Bose–Hubbard model on the maple-leaf lattice at filling 2/3

Each site of the infinite maple-leaf lattice (the 3.3.3.3.6 tiling, whose bonds form disjoint hexagons, disjoint triangles and dimers) holds any number of bosons, n = b†b. A site has 2 hexagon bonds, 2 triangle bonds and 1 dimer bond.
H = −Σ_hexagon K_ij − 3 Σ_triangle K_ij − Σ_dimer K_ij + Σ u_i, with K_ij = b_i†b_j + h.c. and u = 6n(n − 1).
Bound e, the lowest energy per site at mean density ⟨n⟩ = 2/3.

Bounds and percentage ranges are rounded outwards (lower ends down, upper ends up), and the tail's coefficients down. Gaps and other percentages come from the printed numbers.

Anderson's bound writes H as a sum of overlapping cluster Hamiltonians h, each at least its lowest level. A chemical potential handles the density: replacing u by v = u + 3.97n shifts e by 397/150. Each h conserves N = Σ n, so small N can be diagonalized (levels at or near the minimum are rounded down, to certified floors). For the tail of large N, h is bounded by a sum of one-site floors, since ±K_ij ≤ n_i + n_j.
A hexagon bond has h = −K₁₂ + (1/9)(v₁ + v₂). On |1, 1⟩, |2, 0⟩ (symmetrized) it is [397/450, −2; −2, 997/450]. For N = 0…2 the lowest levels are 0, −0.5589, −0.5593. For whole n the floor is (2/3)n² − 1.2256n ≥ 0.7n − 1.259 on each end, so h ≥ 0.7N − 2.518, which is at least −0.418 from N = 3 on.
A triangle bond has 3 times the h of a hexagon bond.
A dimer bond has the same h as a hexagon bond.
So e ≥ −397/150 − 0.5593 − 1.6779 + 1/2 × (−0.5593) ≥ −5.164.

For the star of bonds around a site, let h be 0.56u + 1.91n at the centre, plus the mean of 0.09u + 0.58n − K over its 2 hexagon neighbours, plus the mean of 0.3u + 1.58n − 3K over its 2 triangle neighbours, plus 0.05u + 0.29n − 0.5K for its dimer neighbour. For N = 0…7 the lowest levels are 0, −1.067, −1.53, −1.711, −1.7134, −1.561, −1.252, −0.783, and none is below −0.159 from there to N = 11. For whole n the floor is 3.36n² − 5.95n ≥ n − 3.59 on the centre, 0.27n² − 0.48n ≥ n − 2.01 on each of 2 tips, 0.9n² − 1.61n ≥ n − 1.71 on each of 2 tips and 0.3n² − 0.51n ≥ n − 1.83 on one tip, so h ≥ N − 12.86, which is at least −0.86 from N = 12 on. The stars add up to H with u replaced by u + 4.36n, so e ≥ −218/75 − 1.7134 ≥ −4.621.

Trial states bound e from above. The best Gutzwiller product of one-site states that was found has probabilities P(0), P(1), … ≈ 0.429, 0.480, 0.086, 0.005, <0.001, … with |⟨b⟩| = 0.78. From its unrounded amplitudes, on-site energy 1.213 and hopping −5.444 give e ≤ −4.231. Products of clusters of 2 sites, holding 1/6 of the hexagon bonds and 1/3 of the triangle bonds, give −4.260. Those of 3 sites, holding all the triangle bonds, give −4.354.

In the table, a cluster's bonds first have equal weights within a class, each with its share of its ends. Then each u, n and bond gets its own weight. The chemical potential is optimized for every entry. Sectors up to the listed N are certified one by one, on symmetric states, which hold the lowest level by Perron–Frobenius. A star's rim is the bonds among its tips. Reweighting the stars with their rims stalled, so that entry repeats the equal weights' bound. Gaps from the reweighted bounds to −4.354 are relative to T = 5.45, the size of the hopping energy in the cluster product.
clusters | sites | N ≤ | states in the largest sector | e ≥ (equal) | e ≥ (reweighted) | gap | seconds
bonds | 2, 2, 2 | 24 | 13 | −5.163 | −5.163 | 15% | 0.3
triangles | 3, 3 | 5 | 21 | −5.001 | −5.001 | 12% | 0.2
two triangles on one bond | 4, 4 | 7 | 120 | −4.746 | −4.731 | 6.9% | 0.5
stars | 6 | 11 | 1512 | −4.625 | −4.620 | 4.9% | 1
stars with their rims | 6 | 14 | 11628 | −4.645 | −4.645 | 5.3% | 25

Once averaged over the lattice's symmetries, a state has the same ⟨n⟩, ⟨u⟩ and ⟨K⟩ throughout each class, and reweighting exploits that. The optimum of the equally weighted stars has these uncertified averages:
part | averages | its best share of the class's u or K
α: 1 site of degree 5 | ⟨n⟩ = 0.66, ⟨u⟩ = 1.01 | 0.56
β: 2 sites of degree 1 | ⟨n⟩ = 0.66, ⟨u⟩ = 0.84 | 0.09
γ: 2 sites of degree 1 | ⟨n⟩ = 0.67, ⟨u⟩ = 0.91 | 0.30
δ: 1 site of degree 1 | ⟨n⟩ = 0.66, ⟨u⟩ = 0.84 | 0.05
2 hexagon bonds α–β | ⟨K⟩ = 1.20 | 1.00
2 triangle bonds α–γ | ⟨K⟩ = 1.26 | 1.00
1 dimer bond α–δ | ⟨K⟩ = 1.20 | 1.00
After reweighting, ⟨u⟩ = 0.96 on sites, ⟨K⟩ = 1.21 on hexagon bonds, ⟨K⟩ = 1.26 on triangle bonds and ⟨K⟩ = 1.21 on dimer bonds. Leaving the weights of n or of u unoptimized gives −4.621 or −4.625. With all weights free, also making equivalent sites agree on every P(n) up to n = 4 adds nothing visible. At the reweighted optimum (−4.620) the 6-site cluster has N = 4, and P(n) ≈ 0.411, 0.513, 0.074, 0.002, <0.001, … on a site of degree 5, against 0.421, 0.495, 0.081, 0.003, <0.001, … in the cluster product. Thus −4.620 ≤ e ≤ −4.354, and the Gutzwiller bound is too high by 2.2% to 7.2% of T.

With the hopping scaled by s, using reweighted stars:
s | e ≥ | Gutzwiller e ≤ | its largest |⟨b⟩|
1/4 | −0.828 | −0.657 | 0.61
1/2 | −1.958 | −1.669 | 0.72
3/4 | −3.251 | −2.901 | 0.76
5/4 | −6.031 | −5.613 | 0.79
3/2 | −7.465 | −7.025 | 0.80
2 | −10.374 | −9.900 | 0.80
As e is concave in s, the true hopping energy at s = 1 is at least (−10.374 + 4.354)/1 = −6.02 and at most (−4.354 + 1.958)/0.5 = −4.792.